Positive kernels for the spin-½ chain with Ising couplings (1/r)(3/4)^(r − 1) and a transverse field

Each site n ∈ ℤ has a spin Sₙ of length ½ (ħ = 1), and

H = Σₙ Σᵣ J(r) SˣₙSˣₙ₊ᵣ + Σₙ [−0.75 Sᶻₙ],

with J(r) = (1/r)(3/4)^(r − 1) for every r ≥ 1. Bound the ground-state energy per site, e, with no cut-off on the range.

Bounds are rounded outwards (lower ones down, upper ones up), and each term of a lower bound, such as the self-energy, is rounded down. Gaps and percentages come from the printed numbers.

For a block of ℓ adjacent spins with total spin T, let Q(ℓ) = (Tˣ)² ≥ 0. Summed over positions, it holds each pair at distance r < ℓ with weight 2(ℓ − r), and each (Sˣₙ)² with weight ℓ. Since J = 1, 3/8, 3/16, 27/256, 81/1280, 81/2048, … is convex, the numbers a(ℓ) = [J(ℓ − 1) − 2J(ℓ) + J(ℓ + 1)]/2 are positive: a(4) = 51/2560, a(5) ≈ 0.00923, a(6) ≈ 0.00480, a(7) ≈ 0.00269, …. Per site, the sum of a(ℓ)Q(ℓ) over ℓ ≥ 4 is ½G(0) (Sˣₙ)² + Σᵣ G(r) SˣₙSˣₙ₊ᵣ, where G equals J for r ≥ 3 and continues inwards along a straight line, G(2) = 69/256, G(1) = 45/128 and G(0) = 111/256. G is called a positive kernel because this operator is nonnegative. Odd blocks have half-integer spin and Q ≥ 1/4, so it is even at least (1/4)[a(5) + a(7) + …] ≥ 0.0034.

Taking that operator out of H leaves J − G = 83/128 at r = 1 and 27/256 at r = 2, the short-range terms, and the self-energy −(111/512) (Sˣₙ)² = −111/2048. Apart from that constant, this is the sum of the translates of

K = (83/256) (Sˣ₁Sˣ₂ + Sˣ₂Sˣ₃) + (27/256) Sˣ₁Sˣ₃ − (1/4) (Sᶻ₁ + Sᶻ₂ + Sᶻ₃),

and so at least K's lowest level per site. The sectors of K begin at −0.3989 for even parity of the number of steps down from all spins up and −0.233 for odd. So e ≥ −0.3989 − 0.0542 + 0.0034 = −0.4497.

A matrix-product state of bond dimension 24, with blocks of over 49 spins bounded piecewise by Cauchy–Schwarz, gives e ≤ −0.4105. It has ⟨Q(4)⟩ = 0.63, ⟨Q(5)⟩ = 0.76, ⟨Q(6)⟩ = 0.88, ⟨Q(7)⟩ = 1.00 and ⟨Q(12)⟩ = 1.61. Its Σ a(ℓ)[⟨Q(ℓ)⟩ − min Q(ℓ)] over 4 ≤ ℓ ≤ 49 is 0.029, which is 74% of the gap from −0.4105 down to −0.4497.

Using only blocks with ℓ ≥ 6 gives G(0), …, G(4) ≈ 0.1819, 0.1582, 0.1345, 0.1107, 0.0870, so J − G ≈ 0.8418, 0.2405, 0.0768, 0.0185. Sharing each remaining term unevenly among its copies on five spins gives

K = 0.12 Sˣ₁Sˣ₂ + 0.3009 Sˣ₂Sˣ₃ + 0.3009 Sˣ₃Sˣ₄ + 0.12 Sˣ₄Sˣ₅ + 0.07 Sˣ₁Sˣ₃ + 0.1005 Sˣ₂Sˣ₄ + 0.07 Sˣ₃Sˣ₅ + 0.0384 Sˣ₁Sˣ₄ + 0.0384 Sˣ₂Sˣ₅ + 0.0185 Sˣ₁Sˣ₅ − 0.01 Sᶻ₁ − 0.19 Sᶻ₂ − 0.35 Sᶻ₃ − 0.19 Sᶻ₄ − 0.01 Sᶻ₅.

The sectors of K begin at −0.4020 for even parity and −0.394 for odd. So e ≥ −0.4020 − 0.0228 (self-energy) + 0.0010 (odd blocks) − 0.0001 (rounding of the couplings) = −0.4239.

Below, couplings that fit in a cluster are bounded by minimizing over density matrices with equal left and right marginals. The longer ones are each set to their least value, −0.25 J(r), or absorbed in a kernel that equals J at those distances. It is the straight line, or an optimized one that may hold any squares of weighted sums of 25 adjacent spins and reweight the odd blocks. A gap is the distance to −0.4105 as a fraction of |e| ≈ 0.4105.

spins | ΣJ beyond the cluster | bond by bond | gap | straight line | gap | optimized | gap | its time
3 | 0.47 | −0.544 | 33% | −0.445 | 8.4% | −0.438 | 6.7% | 0.1 s
4 | 0.29 | −0.492 | 20% | −0.430 | 4.8% | −0.427 | 4.0% | 0.1 s
5 | 0.18 | −0.462 | 13% | −0.4236 | 3.2% | −0.4206 | 2.5% | 0.1 s
6 | 0.12 | −0.444 | 8.2% | −0.4189 | 2.0% | −0.41701 | 1.6% | 0.2 s
7 | 0.078 | −0.433 | 5.5% | −0.41651 | 1.5% | −0.4149 | 1.1% | 0.9 s

Altogether −0.4149 ≤ e ≤ −0.4105. The lower bound comes from the table's optimized entry for seven spins, by a separate certificate that is not printed. On seven spins the optimized kernel leaves a gap of 0.0044, 5.1 times smaller than the 0.0225 from bounding far bonds one by one. The kernels there, and the uncertified means of SˣₙSˣₙ₊ᵣ, are:

r | J | straight-line G | optimized G | mean with the optimized G | in the trial state
0 | – | 0.087 | 0.052 | – | –
1 | 1.0 | 0.078 | 0.042 | −0.062 | −0.064
2 | 0.38 | 0.069 | 0.030 | 0.005 | 0.007
3 | 0.19 | 0.060 | 0.024 | −0.004 | −0.005
4 | 0.11 | 0.052 | 0.022 | −0.004 | −0.0002
5 | 0.063 | 0.043 | 0.023 | 0.005 | −0.001
6 | 0.040 | 0.034 | 0.028 | −0.062 | −0.0002